# Completing a square for each off-diagonal term: 2 electrons in 4 orbitals of BeF⁻ at 1.42 Å

BeF⁻, with its nuclei 1.42 Å apart along z. We keep 2 electrons in 4 localized RHF/cc-pVDZ orbitals, and freeze the other 12. Filled in the mean field: 1 = s(Be). Empty: 2 = px(Be), 3 = py(Be), 4 = σ*(Be–F). Only the repulsion integrals that round to at least 30 millihartree in size are kept, and the mean field of the others is included in h.

H = Σ h_pq E_pq + ½ Σ (pq|rs) (E_pq E_rs − δ_qr E_ps), where E_pq = a†_p↑ a_q↑ + a†_p↓ a_q↓. It is defined by these rounded integrals, in units of 10 millihartree, with h_pq = h_qp and (pq|rs) = (qp|rs) = (rs|pq). Any others are zero.
h11 = −34, h22 = −17, h33 = −17, h44 = 10, h14 = 3
(11|11) = 32, (11|22) = 31, (11|33) = 31, (11|44) = 28, (22|22) = 37, (22|33) = 33, (22|44) = 32, (33|33) = 37, (33|44) = 32, (44|44) = 36
(12|12) = 6, (13|13) = 6, (14|14) = 3, (24|24) = 3, (34|34) = 3
(11|14) = −3

Proved bounds are rounded outwards, the gaps between them come from the printed numbers, and a number after “at most” is rounded up. Means, estimates and other approximate numbers below are rounded one at a time, so a list of them can miss its exact total in the last digit, and one that shows as zero may just be small. The bounds and gains that are used to compare choices come from unrounded coefficients, so a proof with rounded ones can differ from them. Choices that are combined are tuned again together, so their gains do not simply add.

The aim is to bound the lowest energy E with one up and one down electron from below, by using the Cauchy–Schwarz inequality to trade every term that moves electrons for terms that only count them.

## A trial state

H is small enough to diagonalize numerically, so we use the ground state and its energy to choose a short trial state, allowing up to nine configurations and 30 determinants in all. For an upper bound, mix these configurations, where |2000⟩ means a†_1↑ a†_1↓ acting on the vacuum, and so on:
φ1 = |2000⟩
φ2 = |0200⟩ + |0020⟩
φ3 = |0002⟩
The determinant |2000⟩ has the energy −2·34 + 32 = −36. By the Slater–Condon rules, the lower triangle of ⟨φi|H + 36|φj⟩ is
φ1: 0
φ2: 12, 78
φ3: 3, 6, 92
Take ψ = 50 φ1 − 7 φ2 − φ3. Then ⟨ψ|H + 36|ψ⟩ = −4702 and ⟨ψ|ψ⟩ = 2599, so E ≤ −36 − 4702/2599 ≤ −37.80.

## The terms to pay for

Write a1 = a_1↑ and b1 = a_1↓, x1 = a1†a1 and y1 = b1†b1 for their occupations, x1′ = 1 − x1, and so on. Let D be the part of H that is diagonal in these occupations. The ground state can be taken even or odd under reversing all spins. Then a term and its mirror image have the same mean, so we add their coefficients, and we average over each determinant and its mirror image. Measured from −36, D has the values
|2000⟩ 0, |↑↓00⟩ 16, |↑0↓0⟩ 16, |0↑↓0⟩ 35, |0200⟩ 39, |0020⟩ 39, |↑00↓⟩ 40, |0↑0↓⟩ 61, |00↑↓⟩ 61, |0002⟩ 92

The amplitude of a single hop can depend on the other occupations. Wherever the hop can act, we can rewrite it by using x + x′ = 1 and the fixed numbers of electrons: the x add up to 1 and the y add up to 1. We choose the form whose pieces will be cheapest, which usually means factors that are rarely 1 in ψ:
a4†a1: 6 − 6 y1 becomes 6 y2 + 6 y3 + 6 y4

The rest of H is then Σ t (X + X†), with these terms.

| term | X | t | 2t ⟨X⟩ in ψ |
| --- | --- | --- | --- |
| 1 | a1†b2†b1a2 | 6 | 0.00 |
| 2 | a1†b3†b1a3 | 6 | 0.00 |
| 3 | a1†b4†b1a4 | 3 | 0.00 |
| 4 | a2†b2†b1a1 | 6 | −1.62 |
| 5 | a2†b4†b2a4 | 3 | 0.00 |
| 6 | a3†b3†b1a1 | 6 | −1.62 |
| 7 | a3†b4†b3a4 | 3 | 0.00 |
| 8 | a4†b4†b1a1 | 3 | −0.12 |
| 9 | a4†b4†b2a2 | 3 | 0.02 |
| 10 | a4†b4†b3a3 | 3 | 0.02 |
| 11 | y2a4†a1 | 6 | 0.00 |
| 12 | y3a4†a1 | 6 | 0.00 |
| 13 | y4a4†a1 | 6 | 0.00 |

## Choosing how to factor each term

If X = ±A†B, and α and β are positive with αβ ≥ t², then
α A†A + β B†B + t (X + X†) = (αA ± tB)†(αA ± tB)/α + (β − t²/α) B†B ≥ 0.
So the term can be traded for −α A†A − β B†B, which is diagonal. In a state where these two have the means p and q, the best ratio is α/β = q/p, and the trade costs 2|t| √(pq). We want the factoring with the smallest pq, among those with at most two fermion operators in each factor. To estimate p and q, use ψ, adding 0.001 to the probability of every determinant, without normalizing again, so that none is free.

Term 4, a2†b2†b1a1:
(b2a2)†(b1a1): ⟨x2y2⟩ ≈ 0.0199 and ⟨x1y1⟩ ≈ 0.9629, which costs about 1.66
−(b1†a2)†(b2†a1): ⟨x2y1′⟩ ≈ 0.0219 and ⟨x1y2′⟩ ≈ 0.9649, which costs about 1.74
(a1†a2)†(b2†b1): ⟨x1′x2⟩ ≈ 0.0229 and ⟨y1y2′⟩ ≈ 0.9659, which costs about 1.78
(b1†b2)†(a2†a1): ⟨y1′y2⟩ ≈ 0.0229 and ⟨x1x2′⟩ ≈ 0.9659, which costs about 1.78
−(a1†b2)†(a2†b1): ⟨x1′y2⟩ ≈ 0.0219 and ⟨x2′y1⟩ ≈ 0.9649, which costs about 1.74
(a1†b1†)†(a2†b2†): ⟨x1′y1′⟩ ≈ 0.047 and ⟨x2′y2′⟩ ≈ 0.990, which costs about 2.59
Take (b2a2)†(b1a1).

Term 6, a3†b3†b1a1:
(b3a3)†(b1a1): ⟨x3y3⟩ ≈ 0.0199 and ⟨x1y1⟩ ≈ 0.9629, which costs about 1.66
−(b1†a3)†(b3†a1): ⟨x3y1′⟩ ≈ 0.0219 and ⟨x1y3′⟩ ≈ 0.9649, which costs about 1.74
(a1†a3)†(b3†b1): ⟨x1′x3⟩ ≈ 0.0229 and ⟨y1y3′⟩ ≈ 0.9659, which costs about 1.78
(b1†b3)†(a3†a1): ⟨y1′y3⟩ ≈ 0.0229 and ⟨x1x3′⟩ ≈ 0.9659, which costs about 1.78
−(a1†b3)†(a3†b1): ⟨x1′y3⟩ ≈ 0.0219 and ⟨x3′y1⟩ ≈ 0.9649, which costs about 1.74
(a1†b1†)†(a3†b3†): ⟨x1′y1′⟩ ≈ 0.047 and ⟨x3′y3′⟩ ≈ 0.990, which costs about 2.59
Take (b3a3)†(b1a1).

Term 8, a4†b4†b1a1:
(b4a4)†(b1a1): ⟨x4y4⟩ ≈ 0.0014 and ⟨x1y1⟩ ≈ 0.9629, which costs about 0.22
−(b1†a4)†(b4†a1): ⟨x4y1′⟩ ≈ 0.0034 and ⟨x1y4′⟩ ≈ 0.9649, which costs about 0.34
(a1†a4)†(b4†b1): ⟨x1′x4⟩ ≈ 0.0044 and ⟨y1y4′⟩ ≈ 0.9659, which costs about 0.39
(b1†b4)†(a4†a1): ⟨y1′y4⟩ ≈ 0.0044 and ⟨x1x4′⟩ ≈ 0.9659, which costs about 0.39
−(a1†b4)†(a4†b1): ⟨x1′y4⟩ ≈ 0.0034 and ⟨x4′y1⟩ ≈ 0.9649, which costs about 0.34
(a1†b1†)†(a4†b4†): ⟨x1′y1′⟩ ≈ 0.047 and ⟨x4′y4′⟩ ≈ 1.009, which costs about 1.31
Take (b4a4)†(b1a1).

Term 11, y2a4†a1:
(b2a4)†(b2a1): ⟨x4y2⟩ ≈ 0.001 and ⟨x1y2⟩ ≈ 0.001, which costs about 0.01
−(a1†b2)†(a4†b2): ⟨x1′y2⟩ ≈ 0.022 and ⟨x4′y2⟩ ≈ 0.022, which costs about 0.26
(y2)†(a4†a1): ⟨y2⟩ ≈ 0.0229 and ⟨x1x4′⟩ ≈ 0.9659, which costs about 1.78
(a1†a4)†(y2): ⟨x1′x4⟩ ≈ 0.004 and ⟨y2⟩ ≈ 0.023, which costs about 0.12
Take (b2a4)†(b2a1).

Term 13, y4a4†a1:
(b4a4)†(b4a1): ⟨x4y4⟩ ≈ 0.001 and ⟨x1y4⟩ ≈ 0.001, which costs about 0.01
−(a1†b4)†(a4†b4): ⟨x1′y4⟩ ≈ 0.003 and ⟨x4′y4⟩ ≈ 0.003, which costs about 0.04
(y4)†(a4†a1): ⟨y4⟩ ≈ 0.0044 and ⟨x1x4′⟩ ≈ 0.9659, which costs about 0.78
(a1†a4)†(y4): ⟨x1′x4⟩ ≈ 0.004 and ⟨y4⟩ ≈ 0.004, which costs about 0.05
Take (b4a4)†(b4a1).

## Balancing the squares

Factor the other terms by the same rule. The bound will be the lowest value of what is left of D, so no determinant may be lowered too far. Each proof is tuned with a small margin for rounding and a slight preference for small α and β, which can lower its bound a little. With the ratios that suit ψ, |0002⟩ would be left at about −14.9. Shifting the ratios numerically, to make the lowest value as high as possible, gives these.

| term | t | X | α A†A | β B†B | slack in ψ |
| --- | --- | --- | --- | --- | --- |
| 1 | 6 | (b2a1)†(b1a2) | 6 x1y2 | 6 x2y1 | 0.00 |
| 2 | 6 | (b3a1)†(b1a3) | 6 x1y3 | 6 x3y1 | 0.00 |
| 3 | 3 | (b4a1)†(b1a4) | 3 x1y4 | 3 x4y1 | 0.00 |
| 4 | 6 | (b2a2)†(b1a1) | 39.9 x2y2 | 0.91 x1y1 | 0.01 |
| 5 | 3 | (b4a2)†(b2a4) | 3 x2y4 | 3 x4y2 | 0.00 |
| 6 | 6 | (b3a3)†(b1a1) | 39.9 x3y3 | 0.91 x1y1 | 0.01 |
| 7 | 3 | (b4a3)†(b3a4) | 3 x3y4 | 3 x4y3 | 0.00 |
| 8 | 3 | (b4a4)†(b1a1) | 70 x4y4 | 0.13 x1y1 | 0.04 |
| 9 | 3 | (b4a4)†(b2a2) | 10.6 x4y4 | 0.85 x2y2 | 0.04 |
| 10 | 3 | (b4a4)†(b3a3) | 10.6 x4y4 | 0.85 x3y3 | 0.04 |
| 11 | 6 | (b2a4)†(b2a1) | 6 x4y2 | 6 x1y2 | 0.00 |
| 12 | 6 | (b3a4)†(b3a1) | 6 x4y3 | 6 x1y3 | 0.00 |
| 13 | 6 | (b4a4)†(b4a1) | 1.46 x4y4 | 24.8 x1y4 | 0.00 |

What is left of D is
|2000⟩ −1.95, |↑↓00⟩ 7, |↑0↓0⟩ 7, |0↑↓0⟩ 35, |0200⟩ −1.75, |0020⟩ −1.75, |↑00↓⟩ 24.6, |0↑0↓⟩ 55, |00↑↓⟩ 55, |0002⟩ −0.66
Its lowest value gives E ≥ −36 − 1.95 = −37.95. That is at most 0.15 below the upper bound. The slacks in the table account for 0.14, and determinants that are left above the lowest for 0.01.

## Looking for better squares

No ratios can do much better with these squares, because they can't rule out a mixture of determinants with about these probabilities, each including its mirror image, in which the terms lower the energy by as much as the squares allow:
|2000⟩ 0.956, |0200⟩ 0.021, |0020⟩ 0.021, |↑00↓⟩ 0.000020, |0002⟩ 0.0017
These are rounded, and any under 0.000001 are left out, so they may not add up to exactly 1.

A new square can help only if it rules that mixture out.
- Another factoring can help only if its pq is smaller for the mixture.
- Putting 1 = a†a + aa† between A† and B, for any spin orbital, gives factors with one more fermion operator, which lower fewer determinants.
- A square of two products lets its term lower the energy, whatever its sign in ψ. If the term doesn't really lower the energy, add a third product that cancels the other two on ψ. Its cross terms change other terms' coefficients.

For each term, we scan all the other factorings, and all the ways to insert 1 just once in its present factoring, to find which cost least for the mixture. We also scan the terms' factors for a third product that cancels well. The candidates are the most promising few of each kind, judged by their costs and by the terms' signs in ψ.

With the best unrounded ratios, the squares so far give about −37.92. Here are the candidates that the scan picks, with costs from the unrounded probabilities, and each with the rise from that when all the ratios are balanced again (computed, not proved).
1. Factor some of term 1 as −(b1†a1)†(b2†a2). Its cost for the mixture goes from 0.00 to 0.00. Rise: 0.00.
2. Factor some of term 2 as −(b1†a1)†(b3†a3). Its cost for the mixture goes from 0.00 to 0.00. Rise: 0.00.
3. Square b4a4 + b2a2 + 0.16 b1a1 for term 9. That term's full cost for the mixture is 0.04, and it contributes 0.02 in ψ. Rise: 0.06.
4. Square b4a4 + b3a3 + 0.16 b1a1 for term 10. That term's full cost for the mixture is 0.04, and it contributes 0.02 in ψ. Rise: 0.06.
We add them in turn, largest rise first, and keep up to four that each gain more than 0.03 plus 6% of the gap to the upper bound, both alone and on top of those already kept. If together they close less than 15% of that gap, we keep none.
Take candidates 3 and 4, for a bound of about −37.81.

We scan again, and try two candidates, but none raises the bound by as much as 0.01 (computed, not proved).

## The improved proof

With |A|² = A†A, subtract
8.8|b4a4 + b2a2 + 0.16 b1a1|², which takes 8.8 x4y4 + 8.8 x2y2 + 0.22528 x1y1 from D
8.8|b4a4 + b3a3 + 0.16 b1a1|², which takes 8.8 x4y4 + 8.8 x3y3 + 0.22528 x1y1 from D
That leaves t = 4.592 for term 4, t = 4.592 for term 6, t = 0.184 for term 8, t = −5.8 for term 9 and t = −5.8 for term 10.

| term | t | X | α A†A | β B†B | slack in ψ |
| --- | --- | --- | --- | --- | --- |
| 1 | 6 | (b2a1)†(b1a2) | 6 x1y2 | 6 x2y1 | 0.00 |
| 2 | 6 | (b3a1)†(b1a3) | 6 x1y3 | 6 x3y1 | 0.00 |
| 3 | 3 | (b4a1)†(b1a4) | 3 x1y4 | 3 x4y1 | 0.00 |
| 4 | 4.592 | (b2a2)†(b1a1) | 30 x2y2 | 0.71 x1y1 | 0.01 |
| 5 | 3 | (b4a2)†(b2a4) | 3 x2y4 | 3 x4y2 | 0.00 |
| 6 | 4.592 | (b3a3)†(b1a1) | 30 x3y3 | 0.71 x1y1 | 0.01 |
| 7 | 3 | (b4a3)†(b3a4) | 3 x3y4 | 3 x4y3 | 0.00 |
| 8 | 0.184 | (b4a4)†(b1a1) | 7 x4y4 | 0.01 x1y1 | 0.01 |
| 9 | −5.8 | (b4a4)†(b2a2) | 33.2 x4y4 | 1.02 x2y2 | 0.00 |
| 10 | −5.8 | (b4a4)†(b3a3) | 33.2 x4y4 | 1.02 x3y3 | 0.00 |
| 11 | 6 | (b2a4)†(b2a1) | 6 x4y2 | 6 x1y2 | 0.00 |
| 12 | 6 | (b3a4)†(b3a1) | 6 x4y3 | 6 x1y3 | 0.00 |
| 13 | 6 | (b4a4)†(b4a1) | 2.37 x4y4 | 15.2 x1y4 | 0.00 |

What is left of D is
|2000⟩ −1.88056, |↑↓00⟩ 7, |↑0↓0⟩ 7, |0↑↓0⟩ 35, |0200⟩ −0.82, |0020⟩ −0.82, |↑00↓⟩ 29.4, |0↑0↓⟩ 55, |00↑↓⟩ 55, |0002⟩ −1.37
Its lowest value gives E ≥ −36 − 1.88056 = −37.88056. That is at most 0.09 below the upper bound. The slacks in the table account for 0.03, the squares of three products for 0.00, and determinants that are left above the lowest for 0.04. Rounding accounts for the remaining 0.02.

## Result

So, rounding outwards, −37.89 ≤ E ≤ −37.80 is proved for this Hamiltonian. The window is 0.09 wide (about 0.90 millihartree), against the 1.8 by which the upper bound lies below the lowest determinant. Diagonalizing in floating point gives E ≈ −37.81, which isn't part of the proof.

# The same method for three empty orbitals and one lone pair of BeF⁻ at 3.55 Å

BeF⁻, with its nuclei 3.55 Å apart along z. We keep 2 electrons in 4 localized RHF/cc-pVDZ orbitals, and freeze the other 12. Filled in the mean field: 1 = s(Be). Empty: 2 = px(Be), 3 = py(Be), 4 = pz(Be). Only the repulsion integrals that round to at least 20 millihartree in size are kept, and the mean field of the others is included in h.

H = Σ h_pq E_pq + ½ Σ (pq|rs) (E_pq E_rs − δ_qr E_ps), where E_pq = a†_p↑ a_q↑ + a†_p↓ a_q↓. It is defined by these rounded integrals, in units of 10 millihartree, with h_pq = h_qp and (pq|rs) = (qp|rs) = (rs|pq). Any others are zero.
h11 = −50, h22 = −36, h33 = −36, h44 = −33
(11|11) = 34, (11|22) = 34, (11|33) = 34, (11|44) = 33, (22|22) = 36, (22|33) = 33, (22|44) = 32, (33|33) = 36, (33|44) = 32, (44|44) = 36
(12|12) = 7, (13|13) = 7, (14|14) = 7, (23|23) = 2, (24|24) = 2, (34|34) = 2
(44|14) = 2

The aim is to bound the lowest energy E with one up and one down electron from below, by using the Cauchy–Schwarz inequality to trade every term that moves electrons for terms that only count them.

## A trial state

H is small enough to diagonalize numerically, so we use the ground state and its energy to choose a short trial state, allowing up to nine configurations and 30 determinants in all. For an upper bound, mix these configurations, where |2000⟩ means a†_1↑ a†_1↓ acting on the vacuum, and so on:
φ1 = |2000⟩
φ2 = |0200⟩ + |0020⟩
φ3 = |0002⟩
The determinant |2000⟩ has the energy −2·50 + 34 = −66. By the Slater–Condon rules, the lower triangle of ⟨φi|H + 66|φj⟩ is
φ1: 0
φ2: 14, 64
φ3: 7, 4, 36
Take ψ = 50 φ1 − 9 φ2 − 8 φ3. Then ⟨ψ|H + 66|ψ⟩ = −10136 and ⟨ψ|ψ⟩ = 2726, so E ≤ −66 − 10136/2726 ≤ −69.71.

## The terms to pay for

The ground state can be taken even or odd under reversing all spins. Then a term and its mirror image have the same mean, so we add their coefficients, and we average over each determinant and its mirror image. Measured from −66, D has the values
|2000⟩ 0, |↑↓00⟩ 14, |↑0↓0⟩ 14, |↑00↓⟩ 16, |0↑↓0⟩ 27, |0↑0↓⟩ 29, |00↑↓⟩ 29, |0200⟩ 30, |0020⟩ 30, |0002⟩ 36

The rest of H is then Σ t (X + X†), with these terms.

| term | X | t | 2t ⟨X⟩ in ψ |
| --- | --- | --- | --- |
| 1 | a1†b2†b1a2 | 7 | 0.00 |
| 2 | a1†b3†b1a3 | 7 | 0.00 |
| 3 | a1†b4†b1a4 | 7 | 0.00 |
| 4 | a2†b2†b1a1 | 7 | −2.31 |
| 5 | a2†b3†b2a3 | 2 | 0.00 |
| 6 | a2†b4†b2a4 | 2 | 0.00 |
| 7 | a3†b3†b1a1 | 7 | −2.31 |
| 8 | a3†b3†b2a2 | 2 | 0.12 |
| 9 | a3†b4†b3a4 | 2 | 0.00 |
| 10 | a4†b4†b1a1 | 7 | −2.05 |
| 11 | a4†b4†b2a2 | 2 | 0.11 |
| 12 | a4†b4†b3a3 | 2 | 0.11 |
| 13 | y4a4†a1 | 4 | 0.00 |

## Choosing how to factor each term

Term 4, a2†b2†b1a1:
(b2a2)†(b1a1): ⟨x2y2⟩ ≈ 0.0307 and ⟨x1y1⟩ ≈ 0.9181, which costs about 2.35
−(b1†a2)†(b2†a1): ⟨x2y1′⟩ ≈ 0.0327 and ⟨x1y2′⟩ ≈ 0.9201, which costs about 2.43
(a1†a2)†(b2†b1): ⟨x1′x2⟩ ≈ 0.0337 and ⟨y1y2′⟩ ≈ 0.9211, which costs about 2.47
(b1†b2)†(a2†a1): ⟨y1′y2⟩ ≈ 0.0337 and ⟨x1x2′⟩ ≈ 0.9211, which costs about 2.47
−(a1†b2)†(a2†b1): ⟨x1′y2⟩ ≈ 0.0327 and ⟨x2′y1⟩ ≈ 0.9201, which costs about 2.43
(a1†b1†)†(a2†b2†): ⟨x1′y1′⟩ ≈ 0.092 and ⟨x2′y2′⟩ ≈ 0.979, which costs about 4.20
Take (b2a2)†(b1a1).

Term 7, a3†b3†b1a1:
(b3a3)†(b1a1): ⟨x3y3⟩ ≈ 0.0307 and ⟨x1y1⟩ ≈ 0.9181, which costs about 2.35
−(b1†a3)†(b3†a1): ⟨x3y1′⟩ ≈ 0.0327 and ⟨x1y3′⟩ ≈ 0.9201, which costs about 2.43
(a1†a3)†(b3†b1): ⟨x1′x3⟩ ≈ 0.0337 and ⟨y1y3′⟩ ≈ 0.9211, which costs about 2.47
(b1†b3)†(a3†a1): ⟨y1′y3⟩ ≈ 0.0337 and ⟨x1x3′⟩ ≈ 0.9211, which costs about 2.47
−(a1†b3)†(a3†b1): ⟨x1′y3⟩ ≈ 0.0327 and ⟨x3′y1⟩ ≈ 0.9201, which costs about 2.43
(a1†b1†)†(a3†b3†): ⟨x1′y1′⟩ ≈ 0.092 and ⟨x3′y3′⟩ ≈ 0.979, which costs about 4.20
Take (b3a3)†(b1a1).

Term 8, a3†b3†b2a2:
(b3a3)†(b2a2): ⟨x3y3⟩ ≈ 0.031 and ⟨x2y2⟩ ≈ 0.031, which costs about 0.12
−(b2†a3)†(b3†a2): ⟨x3y2′⟩ ≈ 0.033 and ⟨x2y3′⟩ ≈ 0.033, which costs about 0.13
(a2†a3)†(b3†b2): ⟨x2′x3⟩ ≈ 0.0337 and ⟨y2y3′⟩ ≈ 0.0337, which costs about 0.13
(b2†b3)†(a3†a2): ⟨y2′y3⟩ ≈ 0.0337 and ⟨x2x3′⟩ ≈ 0.0337, which costs about 0.13
−(a2†b3)†(a3†b2): ⟨x2′y3⟩ ≈ 0.033 and ⟨x3′y2⟩ ≈ 0.033, which costs about 0.13
(a2†b2†)†(a3†b3†): ⟨x2′y2′⟩ ≈ 0.979 and ⟨x3′y3′⟩ ≈ 0.979, which costs about 3.92
Take (b3a3)†(b2a2).

Term 13, y4a4†a1:
(b4a4)†(b4a1): ⟨x4y4⟩ ≈ 0.024 and ⟨x1y4⟩ ≈ 0.001, which costs about 0.04
−(a1†b4)†(a4†b4): ⟨x1′y4⟩ ≈ 0.026 and ⟨x4′y4⟩ ≈ 0.003, which costs about 0.07
(y4)†(a4†a1): ⟨y4⟩ ≈ 0.0275 and ⟨x1x4′⟩ ≈ 0.9211, which costs about 1.27
(a1†a4)†(y4): ⟨x1′x4⟩ ≈ 0.027 and ⟨y4⟩ ≈ 0.027, which costs about 0.22
Take (b4a4)†(b4a1).

## Balancing the squares

Factor the other terms by the same rule. With the ratios that suit ψ, |0002⟩ would be left at about −12.2. Shifting the ratios numerically, to make the lowest value as high as possible, gives these.

| term | t | X | α A†A | β B†B | slack in ψ |
| --- | --- | --- | --- | --- | --- |
| 1 | 7 | (b2a1)†(b1a2) | 7 x1y2 | 7 x2y1 | 0.00 |
| 2 | 7 | (b3a1)†(b1a3) | 7 x1y3 | 7 x3y1 | 0.00 |
| 3 | 7 | (b4a1)†(b1a4) | 7 x1y4 | 7 x4y1 | 0.00 |
| 4 | 7 | (b2a2)†(b1a1) | 30.7 x2y2 | 1.6 x1y1 | 0.07 |
| 5 | 2 | (b3a2)†(b2a3) | 2 x2y3 | 2 x3y2 | 0.00 |
| 6 | 2 | (b4a2)†(b2a4) | 2 x2y4 | 2 x4y2 | 0.00 |
| 7 | 7 | (b3a3)†(b1a1) | 30.7 x3y3 | 1.6 x1y1 | 0.07 |
| 8 | 2 | (b3a3)†(b2a2) | 2 x3y3 | 2 x2y2 | 0.24 |
| 9 | 2 | (b4a3)†(b3a4) | 2 x3y4 | 2 x4y3 | 0.00 |
| 10 | 7 | (b4a4)†(b1a1) | 35.2 x4y4 | 1.4 x1y1 | 0.06 |
| 11 | 2 | (b4a4)†(b2a2) | 2.29 x4y4 | 1.75 x2y2 | 0.21 |
| 12 | 2 | (b4a4)†(b3a3) | 2.29 x4y4 | 1.75 x3y3 | 0.21 |
| 13 | 4 | (b4a4)†(b4a1) | 0.6 x4y4 | 27 x1y4 | 0.01 |

What is left of D is
|2000⟩ −4.6, |↑↓00⟩ 7, |↑0↓0⟩ 7, |↑00↓⟩ −4.5, |0↑↓0⟩ 25, |0↑0↓⟩ 27, |00↑↓⟩ 27, |0200⟩ −4.45, |0020⟩ −4.45, |0002⟩ −4.38
Its lowest value gives E ≥ −66 − 4.6 = −70.6. That is at most 0.89 below the upper bound. The slacks in the table account for 0.87, and determinants that are left above the lowest for 0.01. Rounding accounts for the remaining 0.01.

## Looking for better squares

No ratios can do much better with these squares, because they can't rule out a mixture of determinants with about these probabilities, each including its mirror image, in which the terms lower the energy by as much as the squares allow:
|2000⟩ 0.874, |↑00↓⟩ 0.0015, |0200⟩ 0.045, |0020⟩ 0.045, |0002⟩ 0.034
These are rounded, and any under 0.000001 are left out, so they may not add up to exactly 1.

With the best unrounded ratios, the squares so far give about −70.56. Here are the candidates that the scan picks, with costs from the unrounded probabilities, and each with the rise from that when all the ratios are balanced again (computed, not proved).
1. Factor some of term 1 as −(b1†a1)†(b2†a2). Its cost for the mixture goes from 0.00 to 0.00. Rise: 0.00.
2. Factor some of term 2 as −(b1†a1)†(b3†a3). Its cost for the mixture goes from 0.00 to 0.00. Rise: 0.00.
3. Square b3a3 + b2a2 + 0.36 b1a1 for term 8. That term's full cost for the mixture is 0.18, and it contributes 0.12 in ψ. Rise: 0.32.
4. Square b4a4 + b2a2 + 0.34 b1a1 for term 11. That term's full cost for the mixture is 0.16, and it contributes 0.11 in ψ. Rise: 0.28.
5. Square b4a4 + b3a3 + 0.34 b1a1 for term 12. That term's full cost for the mixture is 0.16, and it contributes 0.11 in ψ. Rise: 0.28.
Take candidates 3, 4 and 5, for a bound of about −69.74.

We scan again, and try two candidates, but none raises the bound by as much as 0.01 (computed, not proved).

## The improved proof

With |A|² = A†A, subtract
2|b3a3 + b2a2 + 0.36 b1a1|², which takes 2 x3y3 + 2 x2y2 + 0.2592 x1y1 from D
5.8|b4a4 + b2a2 + 0.34 b1a1|², which takes 5.8 x4y4 + 5.8 x2y2 + 0.67048 x1y1 from D
5.8|b4a4 + b3a3 + 0.34 b1a1|², which takes 5.8 x4y4 + 5.8 x3y3 + 0.67048 x1y1 from D
That leaves t = 4.308 for term 4, t = 4.308 for term 7, t = 0 for term 8, t = 3.056 for term 10, t = −3.8 for term 11 and t = −3.8 for term 12.

| term | t | X | α A†A | β B†B | slack in ψ |
| --- | --- | --- | --- | --- | --- |
| 1 | 7 | (b2a1)†(b1a2) | 7 x1y2 | 7 x2y1 | 0.00 |
| 2 | 7 | (b3a1)†(b1a3) | 7 x1y3 | 7 x3y1 | 0.00 |
| 3 | 7 | (b4a1)†(b1a4) | 7 x1y4 | 7 x4y1 | 0.00 |
| 4 | 4.308 | (b2a2)†(b1a1) | 22.5 x2y2 | 0.83 x1y1 | 0.01 |
| 5 | 2 | (b3a2)†(b2a3) | 2 x2y3 | 2 x3y2 | 0.00 |
| 6 | 2 | (b4a2)†(b2a4) | 2 x2y4 | 2 x4y2 | 0.00 |
| 7 | 4.308 | (b3a3)†(b1a1) | 22.5 x3y3 | 0.83 x1y1 | 0.01 |
| 9 | 2 | (b4a3)†(b3a4) | 2 x3y4 | 2 x4y3 | 0.00 |
| 10 | 3.056 | (b4a4)†(b1a1) | 18 x4y4 | 0.52 x1y1 | 0.00 |
| 11 | −3.8 | (b4a4)†(b2a2) | 4.4 x4y4 | 3.29 x2y2 | 0.00 |
| 12 | −3.8 | (b4a4)†(b3a3) | 4.4 x4y4 | 3.29 x3y3 | 0.00 |
| 13 | 4 | (b4a4)†(b4a1) | 0.64 x4y4 | 25 x1y4 | 0.02 |

What is left of D is
|2000⟩ −3.78016, |↑↓00⟩ 7, |↑0↓0⟩ 7, |↑00↓⟩ −3.5, |0↑↓0⟩ 25, |0↑0↓⟩ 27, |00↑↓⟩ 27, |0200⟩ −3.59, |0020⟩ −3.59, |0002⟩ −3.04
Its lowest value gives E ≥ −66 − 3.78016 = −69.78016. That is at most 0.08 below the upper bound. The slacks in the table account for 0.04, the squares of three products for 0.00, and determinants that are left above the lowest for 0.03. Rounding accounts for the remaining 0.01.

## Result

So, rounding outwards, −69.79 ≤ E ≤ −69.71 is proved for this Hamiltonian. The window is 0.08 wide (about 0.80 millihartree), against the 3.71 by which the upper bound lies below the lowest determinant. Diagonalizing in floating point gives E ≈ −69.73, which isn't part of the proof.